Contact forces on a line: energy bounds for AAAABC with masses 1 : 1 : 2

Particles on a continuous line, at zero total momentum, have H = Σpᵢ²/2mᵢ − Σgᵢⱼ δ(xᵢ − xⱼ), with ħ = 1, masses m_A = 1, m_B = 1 and m_C = 2, and couplings g_AA = 1, g_AB = 4, g_AC = 4 and g_BC = 4. Like particles are bosons. Bound the bottom E of the spectrum of AAAABC, and test its stability.

Bounds given as decimals are rounded outwards (lower ones down, upper ones up), and decimal values of ε down. Percentages come from the printed numbers.

Pairs. If the kinetic energy is shared out as Σaᵢⱼpᵢⱼ², with pᵢⱼ conjugate to xᵢ − xⱼ, each attractive pair contributes at least −g²/4a. With μ the reduced mass, the naive a = 1/(10μ) drops the pairs' overall motion, and Hall and Post's a = (mᵢ + mⱼ)/(2μΣm) does not. Their optimized version also mixes spectators' momenta into each pᵢⱼ (particles are numbered alphabetically). Percentages are gaps to the best upper bound, relative to its size.
The attractive pairs AA, AB, AC and BC get a = (1/5, 1/5, 3/20, 3/20) and E ≥ 6 × (−5/4) + 4 × (−20) + 4 × (−80/3) − 80/3 = −1325/6 (162%), or a = (2/7, 2/7, 9/28, 9/28) and E ≥ 6 × (−7/8) + 4 × (−14) + 4 × (−112/9) − 112/9 = −4445/36 (46%). With p₁₂ = (p₁ − p₂)/2, p₁₅ = (p₁ − p₅)/2 − (11/82)(p₂ + p₃ + p₄) − (4/41)p₆, p₁₆ = (p₁ − p₆)/2 − (17/70)(p₂ + p₃ + p₄) − (1/5)p₅ and p₅₆ = (p₅ − p₆)/2 − (1/9)(p₁ + p₂ + p₃ + p₄), the shares can be a = (0.11882, 0.42542, 0.38072, 0.33733), rounded down, and E ≥ −104.12 (23%).

Orderings. Cut space into the orderings of the particles, and split each contact's g into shares y and y′ for the two orderings that meet there. In one ordering, give the particles numbers u that step up by y from left to right. Completing the squares |∂ᵢΨ + 2mᵢuᵢΨ|², with Σmu shifted to 0, absorbs those shares and leaves the energy ε = −2[Σmu² − (Σmu)²/Σm], so E ≥ min ε. One choice is y = g/2. Another is Barta's, 2mᵢuᵢ = −∂ᵢ ln ψ for ψ = exp(−Σκᵢⱼ|xᵢ − xⱼ|) with κ = μg, and then ε is ψ's local energy. Mirror images are counted together.
Here κ = 1/2 (AA), 2 (AB), 8/3 (AC) and 8/3 (BC).
ordering | ε for y = g/2 | 2mu from ψ | its ε
AAAABC | −65 | −37/6, −31/6, −25/6, −19/6, 16/3, 40/3 | −1885/18
AAAACB | −335/7 | −37/6, −31/6, −25/6, −19/6, 8, 32/3 | −2141/18
AAABAC | −761/7 | −37/6, −31/6, −25/6, 4/3, 5/6, 40/3 | −1561/18
AAABCA | −605/7 | −37/6, −31/6, −25/6, 4/3, 8, 37/6 | −1385/18
AAACAB | −545/7 | −37/6, −31/6, −25/6, 8/3, 13/6, 32/3 | −1837/18
AAACBA | −545/7 | −37/6, −31/6, −25/6, 8/3, 20/3, 37/6 | −1513/18
AABAAC | −692/7 | −37/6, −31/6, −8/3, −1/6, 5/6, 40/3 | −1453/18
AABACA | −887/7 | −37/6, −31/6, −8/3, −1/6, 8, 37/6 | −1277/18
AABCAA | −635/7 | −37/6, −31/6, −8/3, 8/3, 31/6, 37/6 | −1261/18
AACAAB | −530/7 | −37/6, −31/6, −8/3, 7/6, 13/6, 32/3 | −1693/18
AACABA | −815/7 | −37/6, −31/6, −8/3, 7/6, 20/3, 37/6 | −1369/18
ABAAAC | −545/7 | −37/6, −20/3, −7/6, −1/6, 5/6, 40/3 | −1561/18
ABAACA | −710/7 | −37/6, −20/3, −7/6, −1/6, 8, 37/6 | −1385/18
ACAAAB | −65 | −37/6, −8, 1/6, 7/6, 13/6, 32/3 | −1709/18
BAAAAC | −320/7 | −32/3, −13/6, −7/6, −1/6, 5/6, 40/3 | −1885/18
Halving is limited by AABACA, where u = (0, 1/2, 5/2, 9/2, 13/2, 17/2) and E ≥ −2[367/2 − 29²/7] = −887/7 (50%). Barta's choice is limited by AAAACB, and gives E ≥ −2141/18 (41%).

Best shares. Maximizing min ε, with y + y′ ≥ g at each contact, is a convex problem, whose solution is rounded here. The last column compares its multipliers with the orderings' probabilities in the best one-term trial state, each rounded so that they add up to 1.
ordering | y | ε | probability
AAAABC | 0.5, 0.5, 0.5, 3.24, 1.27 | −84.86 | 0.041 / 0.036
AAAACB | 0.5, 0.5, 0.5, 2.93, 2.73 | −84.68 | 0.058 / 0.048
AAABAC | 0.5, 0.5, 2.23, 0.76, 2.33 | −84.62 | 0.045 / 0.044
AAABCA | 0.5, 0.5, 2.45, 1.65, 1.67 | −84.73 | 0.081 / 0.086
AAACAB | 0.5, 0.5, 2.35, 1.07, 3.16 | −84.80 | 0.074 / 0.063
AAACBA | 0.5, 0.5, 2.56, 2.35, 0.84 | −84.80 | 0.093 / 0.093
AABAAC | 0.5, 1.3, 1.77, 0.5, 2.45 | −84.77 | 0.046 / 0.047
AABACA | 0.5, 1.46, 1.55, 1.87, 1.55 | −84.71 | 0.083 / 0.092
AABCAA | 0.5, 1.65, 2, 2.13, 0.5 | −84.74 | 0.101 / 0.108
AACAAB | 0.5, 1.83, 1.65, 0.5, 3.34 | −85.01 | 0.074 / 0.068
AACABA | 0.5, 1.98, 1.44, 2.35, 0.66 | −84.84 | 0.095 / 0.099
ABAAAC | 0.42, 2.7, 0.5, 0.5, 2.55 | −84.76 | 0.042 / 0.043
ABAACA | 0.54, 2.54, 0.5, 2.02, 1.45 | −84.98 | 0.077 / 0.085
ACAAAB | 1.33, 2.17, 0.5, 0.5, 3.46 | −84.61 | 0.059 / 0.058
BAAAAC | 3.58, 0.5, 0.5, 0.5, 2.67 | −84.99 | 0.031 / 0.030
So E ≥ −85.01, and with six decimals in y, E ≥ −84.79 (0.55%, 0.1 s).

Upper bounds. The state exp(−Σ c × gap between neighbours) is continuous if each rate c depends only on the two groups that the gap separates, and an ordering then has weight Π1/c, as does its mirror image.
Barta's ψ has c = 37/6 (A|AAABC), 32/3 (B|AAAAC), 40/3 (C|AAAAB), 34/3 (AA|AABC), 77/6 (AB|AAAC), 85/6 (AC|AAAB), 56/3 (BC|AAAA), 31/2 (AAA|ABC) and 14 (AAB|AAC), and the weighted mean of its ε gives E ≤ −83.66. Rates (6.6, 9.7, 13, 12, 13, 14, 17, 15, 14) give −83.93, and a sum of six such terms gives −84.33 (4.4 s).

Result. The same method bounds the fragments, whose energies are the break-up thresholds. For the whole cluster, −84.79 ≤ E ≤ −84.33. The thresholds obey E(AAABC) ≥ −59.19, E(AABC) + E(AA) ≥ −37.74, E(AAAAC) ≥ −33.49 and E(AAAAB) ≥ −27.70, and the rest are no lower than the last, so AAAABC is stable by at least 25.